Which of P, Q, G, T1 and T2 are needed: 10 electrons in 8 orbitals of the molecule NC=C=CO with its C4–O bond stretched to 2.25 Å

The molecule C₃H₅NO (SMILES NC=C=CO, with its heavy atoms numbered from the left), with its C4–O bond stretched from 1.37 to 2.25 Å. Bond lengths in Å: C2–C3 1.31; C3–C4 1.30. We keep 10 electrons in 8 localized RHF/6-31G orbitals, and freeze the other 28. Filled in the mean field: 1 = σ(C4–O), 2 = sp(O), 3 = p(O), 4 = π(C2–C3), 5 = π(C3–C4). Empty: 6 = π*(C2–C3), 7 = π*(C3–C4), 8 = σ*(C4–O).

H = Σ h_pq E_pq + ½ Σ (pq|rs)(E_pq E_rs − δ_qr E_ps), where E_pq = a_p†a_q + b_p†b_q, and a and b annihilate up and down electrons. Our bounds are for this finite model, defined by these rounded integrals, with h_pq = h_qp, (pq|rs) = (qp|rs) = (rs|pq) and all others zero. Repulsion integrals under 12 were replaced by their mean field. All energies are in millihartree.
h11 = −3967, h22 = −4734, h33 = −4263, h44 = −2620, h55 = −2883, h66 = −2098, h77 = −2628, h88 = −3358, h12 = −186, h14 = 113, h15 = −2, h16 = 300, h18 = 545, h24 = 10, h25 = −1, h26 = −45, h28 = 86, h35 = −15, h37 = −110, h45 = −1, h46 = 330, h48 = 172, h57 = 82, h67 = −3, h68 = −173
(11|11) = 539, (11|22) = 547, (11|33) = 539, (11|44) = 208, (11|55) = 268, (11|66) = 191, (11|77) = 274, (11|88) = 454, (22|22) = 874, (22|33) = 726, (22|44) = 149, (22|55) = 186, (22|66) = 145, (22|77) = 190, (22|88) = 402, (33|33) = 765, (33|44) = 155, (33|55) = 192, (33|66) = 150, (33|77) = 194, (33|88) = 395, (44|44) = 446, (44|55) = 361, (44|66) = 436, (44|77) = 386, (44|88) = 280, (55|55) = 461, (55|66) = 318, (55|77) = 475, (55|88) = 374, (66|66) = 482, (66|77) = 345, (66|88) = 240, (77|77) = 512, (77|88) = 392, (88|88) = 514
(12|12) = 66, (13|13) = 29, (14|14) = 15, (16|16) = 18, (18|18) = 157, (23|23) = 118, (28|28) = 37, (38|38) = 13, (45|45) = 12, (46|46) = 119, (48|48) = 39, (57|57) = 142, (58|58) = 13, (68|68) = 18, (78|78) = 17
(11|12) = 41, (11|14) = −21, (11|16) = −59, (11|18) = −98, (11|28) = −28, (11|37) = 13, (11|46) = −29, (11|48) = −50, (11|57) = −55, (11|68) = 26, (22|16) = −75, (22|18) = −203, (22|26) = 20, (22|37) = 27, (22|46) = −21, (22|48) = −37, (22|57) = −33, (22|68) = 46, (33|12) = 13, (33|16) = −72, (33|18) = −191, (33|26) = 12, (33|37) = 29, (33|46) = −21, (33|48) = −36, (33|57) = −31, (33|68) = 42, (44|14) = 12, (44|16) = 30, (44|18) = 57, (44|46) = −29, (44|48) = 50, (44|57) = 78, (44|68) = −41, (55|14) = −26, (55|18) = 90, (55|28) = −14, (55|46) = −79, (55|68) = −38, (66|14) = 26, (66|16) = 42, (66|18) = 38, (66|46) = 30, (66|48) = 55, (66|57) = 82, (66|68) = −28, (77|12) = 12, (77|14) = −24, (77|18) = 96, (77|28) = −15, (77|46) = −84, (77|68) = −45, (88|12) = 24, (88|14) = −41, (88|16) = −34, (88|18) = 32, (88|28) = −24, (88|46) = −56, (88|48) = −62, (88|57) = −81
(12|26) = −14, (12|28) = −48, (13|23) = 19, (13|38) = −19, (14|18) = −24, (14|46) = 21, (14|48) = 18, (14|57) = 24, (16|18) = 30, (16|46) = 20, (16|57) = 12, (18|37) = −13, (18|46) = −12, (18|48) = −15, (18|57) = −32, (18|68) = −30, (46|57) = −22, (46|68) = 29, (48|57) = 58, (48|68) = −12, (57|68) = −18, (58|78) = −12

We want the energy E of the lowest singlet to within 5. In which order should the standard conditions be added, and which make others redundant? The variational 2-RDM (two-electron reduced density matrix) lower bound, or bootstrap, is a semidefinite program. Its unknowns are the one- and two-body moments (expectation values), and it minimizes ⟨H⟩ under conditions that the true state meets. The moments that it finds, the minimizer, need not be those of any state. They can be taken real, and averaged over spin rotations. They obey the sum rules ⟨N⟩ = 10, ⟨E_pq N⟩ = 10⟨E_pq⟩ and ⟨S²⟩ = 0, with ⟨b_p†a_q S₊⟩ = 0 since S₊ = Σ a_p†b_p annihilates a singlet. The usual conditions are ⟨O†O⟩ ≥ 0 for every O that removes two electrons (the P condition), adds two (Q) or moves one (G), and each splits into a singlet and a triplet block by the spin of O. We start with P alone. We leave aside doublet T2, which is by far the largest block. At each step we try several further conditions, and keep the cheapest that meets the target, or else the cheapest that gains at least three quarters as much as the best.

For orbital 1, say, α1 = a1†a1, β1 = b1†b1, α1′ = 1 − α1, n1 = E11, m1 = 2 − n1, S1 is its spin, and z1 and s1 project on zero and single occupation. A configuration lists the number of electrons in each orbital. The upper bound comes from a truncated configuration-interaction (CI) trial state, here multireference CISD (up to two electrons moved from 22222000, 02222002 or 22220020), at −21110.852. Its main configurations, with their weights rounded down, are 22222000 84.7%, 02222002 5.3%, 22220020 2.3%, 22202200 1.8%, 02222101 1.4%, 12222001 0.88%. We build several such states with the help of full CI, which is affordable here, and pick one with a small error. Full CI also guides the search, by showing how much is left to gain. Numbers are computed in floating point unless they are called proved. Proved bounds are rounded outwards. Unproved energies and gains can be off by 1 in their last digit, as we round them so that they add up. Working uses the printed numbers, an expectation value given without working uses the unrounded moments, and a 0 may be a small number rounded.

Step 1. P alone gives −30715.433, which leaves a gap of 9604.581. We show a few of the moments, rounded, in units of 10⁻³. We mostly pick ones that differ a lot from the trial state's, or that a test below depends on.
moment | meaning | trial state | minimizer
m2 | holes in sp(O) | 7 | −2594
z2 | sp(O) empty | 0 | −3591
z4 | π(C2–C3) empty | 20 | −3455
m2m4 | holes in sp(O) times holes in π(C2–C3) | 0 | 22670
S2·S4 | spin correlation of sp(O) and π(C2–C3) | 0 | −3066
E21 | an electron from σ(C4–O) to sp(O) | 30 | 1185
E64 | an electron from π(C2–C3) to π*(C2–C3) | 36 | −1446
Against the trial state, the minimizer changes the terms of H that move no electrons by −8213.01. Among the others, it saves most on moving an electron from σ(C4–O) to sp(O) (−427.41), then an electron from π(C2–C3) to π*(C2–C3) (−380.30), then an electron from σ(C4–O) to σ*(C4–O) (−286.81).

To find the numbered tests, we scan thousands of simple inequalities at the minimizer, and pick a few that it breaks, favouring short ones with a large estimated gain.

(1) This tests a diagonal element of G on sp(O), with u = α2′.
⟨u†u⟩ = ⟨α2′⟩ = −1297, which is impossible. The trial state gives 3.3.

Erdahl's T1 condition is ⟨O†O + OO†⟩ ≥ 0 for any sum O of products of three annihilators. The three-body terms cancel. T2 is like T1, but for products of a creator followed by two annihilators. Doublet or quartet limits O to that spin.
A condition's cost is its number of Lagrange multipliers: one for an equation or inequality, and r(r + 1)/2 for each spin block with r rows, which makes 6304 for P, Q and G. Its least eigenvalue is that of its matrix at the current minimizer, in the moments' units, with a row for each distinct product of operators. Its gain is the rise in the bound when we add it and solve again.
condition | cost | least eigenvalue | gain
singlet Q | 666 | −3999 | 5874.546
triplet Q | 406 | −1500 | 6011.661
singlet G | 2080 | −19996 | 9541.548
triplet G | 2080 | −9998 | 6625.191
doublet T1 | 14196 | −3999 | 6439.650
quartet T1 | 1596 | −1500 | 4920.136
quartet T2 | 25200 | −9998 | 7854.162
We keep singlet G, and the gap falls to 63.033.

Step 2.
moment | meaning | trial state | minimizer
m3 | holes in p(O) | 1 | 222
z2 | sp(O) empty | 0 | −14
z3 | p(O) empty | 0 | −84
S1·S3 | spin correlation of σ(C4–O) and p(O) | 0 | −119
E86 | an electron from π*(C2–C3) to σ*(C4–O) | 58 | 152
With K = n6 + n7 + n8 electrons excited, ⟨K(K − 1)⟩/⟨K⟩ would be 1 for double excitations alone. It is 1.08 in the trial state and 1.68 in the minimizer, whose excitations come in larger bunches.

(2) X = m2 + m3, or 4 less the electrons in sp(O) and p(O), takes integer values, so X² ≥ X.
⟨X⟩ = ⟨m2 + m3⟩ = 39 + 222 = 261
⟨X²⟩ = ⟨m2 + m3 + 2 z2 + 2 z3 + 2 m2m3⟩ = 39 + 222 + 2(−14) + 2(−84) + 2(11) = 87
⟨½X(X − 1)⟩ = ½(87) − ½(261) = −87, which is impossible. The trial state gives 0.4.

(3) This tests a diagonal element of Q on p(O), with u = a3†b3†.
⟨u†u⟩ = ⟨α3′β3′⟩ = −84, which is impossible. The trial state gives 0.1.

condition | cost | least eigenvalue | gain
singlet Q | 666 | −339 | 38.155
triplet Q | 406 | −40 | 10.297
triplet G | 2080 | −178 | 28.176
doublet T1 | 14196 | −323 | 44.164
quartet T1 | 1596 | −34 | 9.787
quartet T2 | 25200 | −282 | 48.993
We keep singlet Q, and the gap falls to 24.878.

Step 3.
moment | meaning | trial state | minimizer
m3 | holes in p(O) | 1 | 40
z5 | π(C3–C4) empty | 27 | 40
m4n8 | holes in π(C2–C3) times electrons in σ*(C4–O) | 17 | 104
S5·S7 | spin correlation of π(C3–C4) and π*(C3–C4) | −8 | −28
E64² | a pair from π(C2–C3) to π*(C2–C3) | −270 | −380
⟨K(K − 1)⟩/⟨K⟩ is 1.82, against 1.08 in the trial state.

(4) W = S5·S7 − S1·S5 vanishes unless π(C3–C4) has an unpaired electron. If only orbital 7 has one too, W ≥ −¾, and if only 1 has, W ≥ −¼. If both have, W is 0 in the quartet and ±½√3 in the doublets. So, rounding down, W ≥ −⅞ s5.
⟨⅞ s5 + S5·S7 − S1·S5⟩ = ⅞(−14) + (−28) − 13 ≈ −53, which is impossible. The trial state gives 1.4.

(5) This tests the spins and occupations of p(O), π(C3–C4) and π*(C3–C4) with the T2 operators u = b5†a3a5 and v = b7†a3a7, writing (u,v) for ⟨u†v + vu†⟩.
(u,u) = ⟨α3α5β5′ + α3′α5′β5⟩ = ⟨β5′ + α3′α5′ − α3′β5′ − α5′β5′⟩ = 33 + (−1) − 0 − 40 = −8, which is already impossible
(v,v) = ⟨α3α7β7′ + α3′α7′β7⟩ = ⟨α7 − α3′α7 + α3′β7 − α7β7⟩ = 42 − 7 + 4 − 38 = 1
(u,v) = ⟨−a5†b7†b5a7⟩ = −19
For O = u + v, (O,O) = −8 + 1 + 2(−19) = −45, which is impossible. The trial state gives 0.

condition | cost | least eigenvalue | gain
triplet Q | 406 | −20 | 8.824
triplet G | 2080 | −34 | 8.335
doublet T1 | 14196 | −33 | 14.796
quartet T1 | 1596 | −14 | 8.596
quartet T2 | 25200 | −38 | 16.559
We keep doublet T1, and the gap falls to 10.082.

Step 4. The unit is now 10⁻⁴.
moment | meaning | trial state | minimizer
m3 | holes in p(O) | 9 | 168
m1m3 | holes in σ(C4–O) times holes in p(O) | 8 | −235
m4n8 | holes in π(C2–C3) times electrons in σ*(C4–O) | 167 | 538
m5n6 | holes in π(C3–C4) times electrons in π*(C2–C3) | 53 | 424
E84E75 | electrons from π(C2–C3) to σ*(C4–O) and from π(C3–C4) to π*(C3–C4) | −1594 | −2058
Against the trial state, the minimizer changes the terms of H that move no electrons by +20.79. Among the others, it saves most on moving two electrons from π(C2–C3) and π(C3–C4) to π*(C3–C4) and σ*(C4–O) (−5.38), then a pair from π(C2–C3) to π*(C2–C3) (−4.50), then an electron from π*(C2–C3) to σ*(C4–O) (−4.43).
⟨K(K − 1)⟩/⟨K⟩ is 1.38, against 1.08 in the trial state.

(6) This tests the spins and occupations of σ(C4–O) and p(O) with the Q operators u = a1†b3† and v = b1†a3†.
⟨u†u⟩ = ⟨α1′β3′⟩ = −33, which is already impossible
⟨v†v⟩ = ⟨β1′α3′⟩ = −33, which is already impossible
⟨u†v⟩ = ⟨−a1†b3†b1a3⟩ = −51
For O = u + v, ⟨O†O⟩ = −33 + (−33) + 2(−51) = −168, which is impossible. The trial state gives 4.3.

(7) This tests a diagonal element of T1 on π(C2–C3), π*(C2–C3) and σ*(C4–O), with u = a4a6a8.
(u,u) = ⟨α4α6α8 + α4′α6′α8′⟩ = ⟨α4′ − α4′α6 − α4′α8 + α6α8⟩ = 346 − 299 − 161 + 82 = −32, which is impossible. The trial state gives 0.2.

condition | cost | least eigenvalue | gain
triplet Q | 406 | −97 | 3.423
triplet G | 2080 | −46 | 1.118
quartet T1 | 1596 | −41 | 1.112
quartet T2 | 25200 | −95 | 3.273
We keep triplet Q, and the gap falls to 6.659.

Step 5.
moment | meaning | trial state | minimizer
m3m5 | holes in p(O) times holes in π(C3–C4) | 0 | 108
m4n8 | holes in π(C2–C3) times electrons in σ*(C4–O) | 167 | 425
m5n6 | holes in π(C3–C4) times electrons in π*(C2–C3) | 53 | 401
n6n7 | electrons in π*(C2–C3) times electrons in π*(C3–C4) | 53 | 320
E84E75 | electrons from π(C2–C3) to σ*(C4–O) and from π(C3–C4) to π*(C3–C4) | −1594 | −2023
⟨K(K − 1)⟩/⟨K⟩ is 1.42, against 1.08 in the trial state.

(8) This tests the amplitude for moving an electron from σ(C4–O) to π(C2–C3) with the T1 operators u = a4a6a8 and v = a1a6a8.
(u,u) = ⟨α4α6α8 + α4′α6′α8′⟩ = ⟨α4′ − α4′α6 − α4′α8 + α6α8⟩ = 317 − 277 − 134 + 91 = −3, which is already impossible
(v,v) = ⟨α1α6α8 + α1′α6′α8′⟩ = ⟨α1′ − α1′α6 − α1′α8 + α6α8⟩ = 932 − 221 − 784 + 91 = 18
(u,v) = ⟨−a4†a1 + a4†a1α6 + a4†a1α8⟩ = −(−107) + (−105) + (−15) = −13
For O = 2u + v, (O,O) = 4(−3) + 18 + 4(−13) = −46, which is impossible. The trial state gives 0.8.

(9) This tests the amplitude for moving a pair from π(C3–C4) to π*(C3–C4) with the T2 operators u = b5†a3a7 and v = b7†a3a5.
(u,u) = ⟨α3β5′α7 + α3′β5α7′⟩ = ⟨α3′ − α3′β5′ − α3′α7 + β5′α7⟩ = 48 − 39 − 28 + 274 = 255
(v,v) = ⟨α3α5β7′ + α3′α5′β7⟩ = ⟨1 − α3′ − α5′ − β7 + α3′α5′ + α3′β7 + α5′β7⟩ = 10000 − 48 − 375 − 362 + 15 + 14 + 274 = 9518
(u,v) = ⟨−a7†b7†b5a5⟩ = 1606
For O = 6u − v, (O,O) = 36(255) + 9518 − 12(1606) = −574, which is impossible. The trial state gives 196.

condition | cost | least eigenvalue | gain
triplet G | 2080 | −34 | 0.375
quartet T1 | 1596 | −14 | 0.093
quartet T2 | 25200 | −34 | 1.136
The last addition has cut the gain of quartet T1 from 1.112 to 0.093. We keep quartet T2, and the gap falls to 5.523.

We stop here, at our limit of five steps.

The bound falls short of the target.

T2′ extends T2 by letting each of its two squares add its own single annihilators, on any of the same orbitals, to O.
We are left with singlet P, triplet P, singlet G, singlet Q, doublet T1, triplet Q and quartet T2, which cost 43620 and leave 5.523. For comparison, P, Q and G leave 12.007, and all nine blocks leave 5.506. Adding all of T2′ to those, at a cost of 164856, would leave 2.718.

For the conditions that we kept, the Lagrange multipliers write H as a constant plus terms with nonnegative expectation values (a sum-of-squares certificate, too long to print). Rounding them and the trial state, checking in exact arithmetic and rounding the result outwards proves −21116.375 ≤ E ≤ −21110.851.
Evaluating the certificate in the trial state shows where the remaining gap is, rounded so as to add up: 0.338 in singlet P, 0.136 in triplet P, 2.245 in singlet G, 0.413 in singlet Q, 1.221 in doublet T1, 0.126 in triplet Q and 1.044 in quartet T2. Full CI gives −21112.834, so 1.982 of the gap is the trial state's own error.